Glauber dynamics of the Ising ferromagnet in a field on the stack of kagome layers

Every site of the stack of kagome layers (each site has 4 in-plane bonds and 2 interlayer bonds) has a spin + or −. A configuration's weight has a factor 5/4 per in-plane bond with equal spins, 3/2 per interlayer bond with equal spins and 2 per +. At rate 1 each site is redrawn given the rest. Bound the generator's least nonzero decay rate Δ, for all large periodic systems whose sides are multiples of 6 cells.

All bounds and ranges are rounded outwards (lower limits down, upper ones up). The percentage width comes from the printed bounds.

Dobrushin's bound. A one-site difference between two coupled copies heals at rate 1. It spreads to a neighbour no faster than its influence, the total variation by which it changes that neighbour's law. So Δ ≥ 1 − Σ influence. Throughout, outside neighbours are treated as independent, even if shared or adjacent, which only adds cases. A site's law, as one neighbour (the partner) changes, with one row for each value of its odds:
other neighbours | odds +:− without the partner | P(+) if the partner is +, − | influence (decimals rounded up)
in-plane bond (largest only):
in-plane +++, interlayer −− | 125:72 | 625/913, 25/43 | 0.1032
in-plane ++−, interlayer +− | 5:2 | 25/33, 2/3 | 1/11
in-plane ++−, interlayer −− | 10:9 | 25/43, 8/17 | 81/731
in-plane +−−, interlayer +− | 8:5 | 2/3, 32/57 | 2/19
in-plane +−−, interlayer −− | 32:45 | 8/17, 128/353 | 648/6001
in-plane −−−, interlayer ++ | 288:125 | 72/97, 1152/1777 | 0.0940
in-plane −−−, interlayer +− | 128:125 | 32/57, 512/1137 | 800/7201
in-plane −−−, interlayer −− | 512:1125 | 128/353, 2048/7673 | 0.0957
interlayer bond (largest only):
in-plane ++++, interlayer − | 625:192 | 625/753, 625/913 | 0.1455
in-plane +++−, interlayer − | 25:12 | 25/33, 25/43 | 250/1419
in-plane ++−−, interlayer + | 3:1 | 9/11, 2/3 | 5/33
in-plane ++−−, interlayer − | 4:3 | 2/3, 8/17 | 10/51
in-plane +−−−, interlayer + | 48:25 | 72/97, 32/57 | 1000/5529
in-plane +−−−, interlayer − | 64:75 | 32/57, 128/353 | 0.1988
in-plane −−−−, interlayer + | 768:625 | 1152/1777, 512/1137 | 0.1980
in-plane −−−−, interlayer − | 1024:1875 | 512/1137, 2048/7673 | 0.1834
With the largest influences rounded up, 1 − (4·0.1111 + 2·0.1988) gives Δ ≥ 0.158.

Pairs. Minus the generator is a sum H of projectors hₓ = 1 − (conditional average over site x), which commute unless adjacent, so H² ≥ H + Σ{h,h′} over bonds. Also {h,h′} ≥ −c(h + h′), with c the two sites' maximal correlation given the rest. The largest distinct values:
bond | their odds without each other | joint weights | c²
in-plane | 128:125, 128:125 | [[16384,12800], [12800,15625]] | 0.01234
interlayer | 64:75, 64:75 | [[4096,3200], [3200,5625]] | 0.0395
So the largest c on each bond equals the largest influence, and this gains nothing on Dobrushin.

The coefficient of h may depend on the other sites, which h leaves alone. An exact check shows {h,h′} + ah + a′h′ ≥ 0 with these a, listed by the site's odds without its partner, for partner +, −:
interlayer bond: 1875:256 → 0.22, −0.01; 625:192 → 0.28, 0.01; 768:625 → 0.28, 0.13; 1024:1875 → 0.37, 0.25; 75:16 → 0.22, 0.01; 25:12 → 0.27, 0.06; 48:25 → 0.26, 0.08; 64:75 → 0.32, 0.15; 3:1 → 0.24, 0.04; 4:3 → 0.29, 0.1
in-plane bond: 1125:128 → 0.07, 0.01; 125:32 → 0.11, 0.02; 125:72 → 0.17, 0.03; 288:125 → 0.13, 0.04; 128:125 → 0.19, 0.05; 512:1125 → 0.24, 0.05; 45:8 → 0.09, 0.01; 5:2 → 0.14, 0.02; 10:9 → 0.19, 0.04; 18:5 → 0.11, 0.02; 8:5 → 0.16, 0.04; 32:45 → 0.21, 0.06
Over its bonds, a site's a add up, for example, to 0.01 + 0.27 + 0.02 + 3·0.14 = 0.72 amid in-plane +++−, interlayer +−; 2·0.06 + 0.03 + 3·0.19 = 0.72 amid in-plane +++−, interlayer −−; 2·0.24 + 2·0.01 + 2·0.11 = 0.72 amid in-plane ++−−, interlayer ++; 0.04 + 0.29 + 2·0.02 + 2·0.16 = 0.69 amid in-plane ++−−, interlayer +−; 2·0.1 + 2·0.04 + 2·0.21 = 0.7 amid in-plane ++−−, interlayer −−; 2·0.26 + 0.13 + 3·0.02 = 0.71 amid in-plane +−−−, interlayer ++; 0.08 + 0.32 + 0.19 + 3·0.04 = 0.71 amid in-plane +−−−, interlayer +−. The largest possible sum is 0.72, so Δ ≥ 0.28.

Clusters. A semidefinite program shares the products in H² among the bonds and the connected sets of k sites, so that each set's Σb{h,h′} + Σah is ≥ 0 for every boundary. Then Δ ≥ 1 − Σa, summed over the sets that contain a site.
k | shapes | boundary cases | Δ ≥ (each a constant) | Δ ≥ (each a depends on the neighbours) | unknowns in the latter | seconds
2 | 2 | 133 | 0.158 | 0.317 | 44 | 0.08
3 | 4 | 2235 | 0.174 | 0.358 | 241 | 6
Without the positive products of non-neighbours, k = 3 gives 0.330.

Upper bound. Δ ≤ ⟨H²⟩/⟨H⟩ for any test function. Take Σεₓuₓ, with u = 1, −1 on +, − and ε of one sign. With dₓ = hₓuₓ, the ratio is 1 + 2Σ_bonds Re(ε*ε′)⟨dd′⟩/Σ_sites |ε|²⟨d²⟩. Each average lies between its extremes over all boundary conditions of a surrounding patch:
patch | ⟨d²⟩ | ⟨dd′⟩ in-plane | ⟨dd′⟩ interlayer | Δ ≤
12 sites (0.04 s) | 0.42 to 0.808 | −0.0805 to −0.0221 | −0.143 to −0.044 | 0.782
14 sites (0.05 s) | 0.426 to 0.763 | −0.0752 to −0.0226 | −0.135 to −0.045 | 0.764
20 sites (2 s) | 0.434 to 0.708 | −0.062 to −0.0237 | −0.108 to −0.047 | 0.734
Per cell, the last is 1 + (−12·0.0237 − 6·0.047)/(3·0.708). So 0.358 ≤ Δ ≤ 0.734, a width of 51% of the upper bound.